Building the Kantorovich potential of six electrons on 11 sites of a square lattice

A finite lattice model has six electrons, at most one per site. The sites are A (0,0), B (1,0), C (2,0), D (3,0), E (0,1), F (1,1), G (2,1), H (1,2), J (2,2), K (3,2), L (4,2):

  A B C D
  E F G
    H J K L

The Coulomb pair energy 36/r is rounded to w = 36, 25, 18, 16, 13, 12, 11, 10, 9, 8 at squared distances r² = 1, 2, 4, 5, 8, 9, 10, 13, 17, 20. The mean occupations are ρ = A 0.3, B 0.75, C 0.45, D 0.5, E 0.45, F 0.75, G 0.75, H 0.6, J 0.4, K 0.7, L 0.35. A plan is a mixture of configurations (lists of occupied sites) with these means, and V is the least mean repulsion of any plan. No quantum state with these occupations has less.

The pair energies are
   B  C  D  E  F  G  H  J  K  L
A 36 18 12 36 25 16 16 13 10  8
B    36 18 25 36 25 18 16 13 10
C       36 16 25 36 16 18 16 13
D          11 16 25 13 16 18 16
E             36 18 25 16 11  9
F                36 36 25 16 11
G                   25 36 25 16
H                      36 18 12
J                         36 18
K                            36

Given any potential u on the sites, call a configuration's repulsion minus its sum of u its net energy. If c is the lowest of the 462 net energies, averaging gives V ≥ c + Σ u_i ρ_i. Start from the Hartree potential Σ_{j≠i} w_ij ρ_j, rounded: u = A 113, B 123, C 136, D 101, E 115, F 144, G 140, H 120, J 138, K 102, L 88. The lowest is ACDFJL, with c = 270 − 113 − 136 − 101 − 144 − 138 − 88 = −450, so V ≥ −450 + 732 = 282.

If every lowest configuration has at most k electrons in a set S, but ρ(S) > k, raising u on S by δ gains δ(ρ(S) − k), until a fuller configuration ties. Each step scans many sets for an S with a large gain. It lists the configurations that are lowest, then one that ties with them soonest and its present net energy.
1. S = BDFGK has ρ = 3.45 but gets 2 from ACDFJL. ADFGJL has 3 there, at 289 − 113 − 101 − 144 − 140 − 138 − 88 = −435, so δ = 15. Now u = (113, 138, 136, 116, 115, 159, 155, 120, 138, 117, 88), c = −480, V ≥ 303.75.
2. S = BCFGHKL has ρ = 4.35 but gets 3 from ACDFJL, ADFGJL. ACFGJL has 4 there, at 314 − 113 − 136 − 159 − 155 − 138 − 88 = −475, so δ = 5. Now u = (113, 143, 141, 116, 115, 164, 160, 125, 138, 122, 93), c = −495, V ≥ 310.5.
3. S = BCKL has ρ = 2.25 but gets at most 2 from ACDFJL, ACFGJL, ADFGJL. ACFGKL has 3 there, at 307 − 113 − 141 − 164 − 160 − 122 − 93 = −486, so δ = 9. Now u = (113, 152, 150, 116, 115, 164, 160, 125, 138, 131, 102), c = −513, V ≥ 312.75.
4. S = BEFGHJK has ρ = 4.4 but gets at most 3 from ACDFJL, ACFGJL, ACFGKL. BCFHKL has 4 there, at 312 − 152 − 150 − 164 − 125 − 131 − 102 = −512, so δ = 1. Now u = (113, 153, 150, 116, 116, 165, 161, 126, 139, 132, 102), c = −516, V ≥ 314.15.
5. S = ABEFGHJKL has ρ = 5.05 but gets 5 from ACFGJL, ACFGKL, BCFHKL, BCFJKL, BDEGHK, BDFGJL. ABFGKL has 6 there, at 319 − 113 − 153 − 165 − 161 − 132 − 102 = −507, so δ = 9. Now u = (122, 162, 150, 116, 125, 174, 170, 135, 148, 141, 111), c = −561, V ≥ 314.6.
6. S = AEFHJK has ρ = 3.2 but gets at most 3 from ABFGKL, ACFGJL, ACFGKL, BCFHKL, BCFJKL, BDEGHK, BDFGJL. BCEFJK has 4 there, at 341 − 162 − 150 − 125 − 174 − 148 − 141 = −559, so δ = 2. Now u = (124, 162, 150, 116, 127, 176, 170, 137, 150, 143, 111), c = −567, V ≥ 315.
7. S = ABDFHJ has ρ = 3.3 but gets at most 3 from ABFGKL, ACFGJL, ACFGKL, BCEFJK, BCFHKL, BCFJKL, BDEGHK. ABCFJK has 4 there, at 339 − 124 − 162 − 150 − 176 − 150 − 143 = −566, so δ = 1. Now u = (125, 163, 150, 117, 127, 177, 170, 138, 151, 143, 111), c = −570, V ≥ 315.3.
8. S = AEFH has ρ = 2.1 but gets at most 2 from ABCFJK, ABDFJK, ABFGJL, ABFGKL, ACFGJL, BCEFJK, BCFHKL, BCFJKL, BDEGHK, BDFGHK. ACFGHK has 3 there, at 334 − 125 − 150 − 177 − 170 − 138 − 143 = −569, so δ = 1. Now u = (126, 163, 150, 117, 128, 178, 170, 139, 151, 143, 111), c = −572, V ≥ 315.4.
9. S = DEFL has ρ = 2.05 but gets at most 2 from ABCFJK, ABDFJK, ABFGJL, ABFGKL, ACFGHK, ACFGJL, BCEFJK, BCFHKL, BDEGHK, BDFGHK. BCEFJL has 3 there, at 310 − 163 − 150 − 128 − 178 − 151 − 111 = −571, so δ = 1. Now u = (126, 163, 150, 118, 129, 179, 170, 139, 151, 143, 112), c = −574, V ≥ 315.45.
10. S = AEFH has ρ = 2.1 but gets 2 from ABDFJK, ABFGJL, ABFGKL, ACFGJL, BCEFJK, BCEFJL, BCFHKL, BDEFJK, BDEGHK, BDFGHK. ACFGHK has 3 there, at 334 − 126 − 150 − 179 − 170 − 139 − 143 = −573, so δ = 1. Now u = (127, 163, 150, 118, 130, 180, 170, 140, 151, 143, 112), c = −576, V ≥ 315.55.

The lowest configurations can now be mixed into ρ, and such a plan attains the bound:
probability | configuration | repulsion | sum of u
0.25 | BDEGHK | 288 | 864
0.25 | BDFGHK | 338 | 914
0.15 | ACFGJL | 314 | 890
0.1 | BCEFJK | 341 | 917
0.1 | BCEFJL | 310 | 886
0.05 | ABFGJL | 327 | 903
0.05 | ACFGHK | 334 | 910
0.05 | ACFHKL | 276 | 852
Hence V = 0.25·288 + 0.25·338 + 0.15·314 + 0.1·341 + 0.1·310 + 0.05·327 + 0.05·334 + 0.05·276 = 315.55, which is 50.36 below the mean field, Σ_{i<j} w_ij ρ_i ρ_j = 365.91. Relative to that 50.36, the gap was 67% initially, 10% after step 2, 1.9% after step 5, 0.30% after step 8 and 0.20% after step 9.

Since c doesn't depend on ρ, the same u is a tangent bound for every other density:
charge moved | tangent bound | exact | an optimal plan
0.15 from F to K | 315.55 − 0.15·37 = 310 | 310.35 | 0.4 BDEGHK + 0.15 ACFGJL + 0.1 BCFJKL + 0.1 BDFGHK + 0.05 ABCFJK + 0.05 ACFGHK + 0.05 ACFJKL + 0.05 BCEFJK + 0.05 BFGHKL
0.15 from F to L | 315.55 − 0.15·68 = 305.35 | 305.45 | 0.4 BDEGHK + 0.25 ACFGJL + 0.15 BCFHKL + 0.05 ABFGJL + 0.05 BCFJKL + 0.05 BDEFJK + 0.05 BDFGHK
0.2 from D to F | 315.55 + 0.2·62 = 327.95 | 328.65 | 0.25 ACFGHK + 0.2 BDFGHK + 0.15 BCEFJL + 0.15 BEFGJL + 0.05 ABFGHK + 0.05 BCEFJK + 0.05 BDEFJK + 0.05 BDEGHK + 0.05 BFGHKL
0.25 from G to B | 315.55 − 0.25·7 = 313.8 | 314.5 | 0.25 BDEGHK + 0.2 ABCFJL + 0.2 BDFGHK + 0.1 BCEFJK + 0.1 BCEFJL + 0.05 ABDFHK + 0.05 ABFGHK + 0.05 BCFHKL